Diffusion coefficient of an exclusion process whose hops depend on four neighbours

Each site of an infinite chain is empty (0) or holds a particle (1). Strings of adjacent sites change at these rates:
001000 ⇌ 000100: 3 both ways
001011 ⇌ 000111: 3 both ways
011001 ⇌ 010101: 3 both ways
011010 ⇌ 010110: 3 both ways
011011 ⇌ 010111: 1 both ways
101001 ⇌ 100101: 3 both ways
101010 ⇌ 100110: 3 both ways
101011 ⇌ 100111: 1 both ways
111000 ⇌ 110100: 3 both ways
111001 ⇌ 110101: 1 both ways
111010 ⇌ 110110: 1 both ways
111011 ⇌ 110111: 5 both ways
In equilibrium the sites are independent, and 0, 1 have probabilities 2/3, 1/3. Particles are conserved, so there is no gap: if nothing else is conserved, hydrodynamics predicts that a wave of small wave number k relaxes at the rate Dk². Bound the Green–Kubo coefficient D.

Bounds are rounded outwards (lower ones down, upper ones up). Percentages come from the printed bounds, and the one after “at least” is rounded down.

The density is 1/3, and the particle number's variance per site is χ = 2/9. By the Varadhan–Spohn formula, Dχ is the infimum of ΣPc(d + δG)². The sum is over the forward moves, of probability P, rate c and particle displacement d, and δG is the change in any weighted count G of local patterns. G = 0 gives Dχ ≤ (32/729)(3) + (8/729)(3) + (8/729)(3) + (8/729)(3) + (4/729) + (8/729)(3) + (8/729)(3) + (4/729) + (8/729)(3) + (4/729) + (4/729) + (2/729)(5) = 266/729, so D ≤ 133/81.

Upper bounds. Let N count a pattern, with * for any site. Scaling one count optimally removes b²/A, where b = ΣPc·d·δG and A = ΣPc·δG². For G = N(1**11) − N(11**1), the flux Pc, in units of 1/59049, splits by (d, δG) as (1, −2): 192, (1, −1): 3616, (1, 0): 12554, (1, 1): 4928, (1, 2): 256. The distinct gains from a pattern of up to 5 sites that contains no 0, alone or less its mirror image:
G | b | A | D ≤
N(1**11) | 80/6561 | 0.1459 | 1.638
N(1*111) | −32/6561 | 848/19683 | 1.640
N(1**11) − N(11**1) | 160/6561 | 0.1750 | 1.627
N(1*111) − N(111*1) | −64/6561 | 176/2187 | 1.637
Together, N(1**11) − N(11**1), N(1*111) − N(111*1) and N(1*11) − N(11*1) have A = [[10336,3536,−1872], [3536,4752,3456], [−1872,3456,12528]]/59049 and b = (160/6561, −64/6561, 0). The weights −A⁻¹b = (−0.358, 0.534, −0.201) remove b·A⁻¹b, and give D ≤ 1.580.

Lower bounds. Take other reversible rates a, of either sign, on the same moves, such that forward minus backward rates in a window equal h(window less its last site) − h(window less its first). Then ΣPa·δG = 0 for every G, and Cauchy–Schwarz gives Dχ ≥ (ΣPad)²/Σ(Pa²/c).
With each rule padded to 6 sites, take a = 1 for 001000→000100, 3 for 001011→000111, −1 for 011001→010101, 3 for 011010→010110, 6 for 011011→010111, −1 for 101001→100101, −1 for 101010→100110, 2 for 101011→100111, 3 for 111000→110100, 2 for 111001→110101, 6 for 111010→110110, 9 for 111011→110111. Then h = [**1**] − [**1*1] − [**11*] + 4[**111] + [*1**1] − 4[*1*11] − [*11**] + 4[*111*] + [1**1*] − [1*1**] − 4[11*1*] + 4[111**], where brackets test a pattern. So Dχ ≥ (2/9)²/(0.6078), and D ≥ 0.3656.

Optimizing over all patterns, or all such rates, within a window:
sites | independent choices of a | D ≥ | D ≤ | seconds
2 | – | – | 1.642 | <0.01
3 | – | – | 1.642 | <0.01
4 | – | – | 1.642 | <0.01
5 | – | – | 1.580 | 0.01
6 | 2 | 0.3658 | 1.161 | 0.04
7 | – | – | 1.082 | 0.1
8 | 4 | 0.4405 | 1.037 | 0.6
10 | 15 | 0.5278 | – | 1

So 0.5278 ≤ D ≤ 1.037, a width of 49% of the upper bound. The uncorrelated estimate G = 0 is too high by at least 58%. With the same rates at other densities (a on 8 sites, G on 7):
density | bound from G = 0 | D ≥ | D ≤
1/19 | 2.462 | 2.372 | 2.401
1/7 | 1.902 | 1.383 | 1.607
3/5 | 2.108 | 1.131 | 1.661
9/11 | 3.041 | 2.418 | 2.785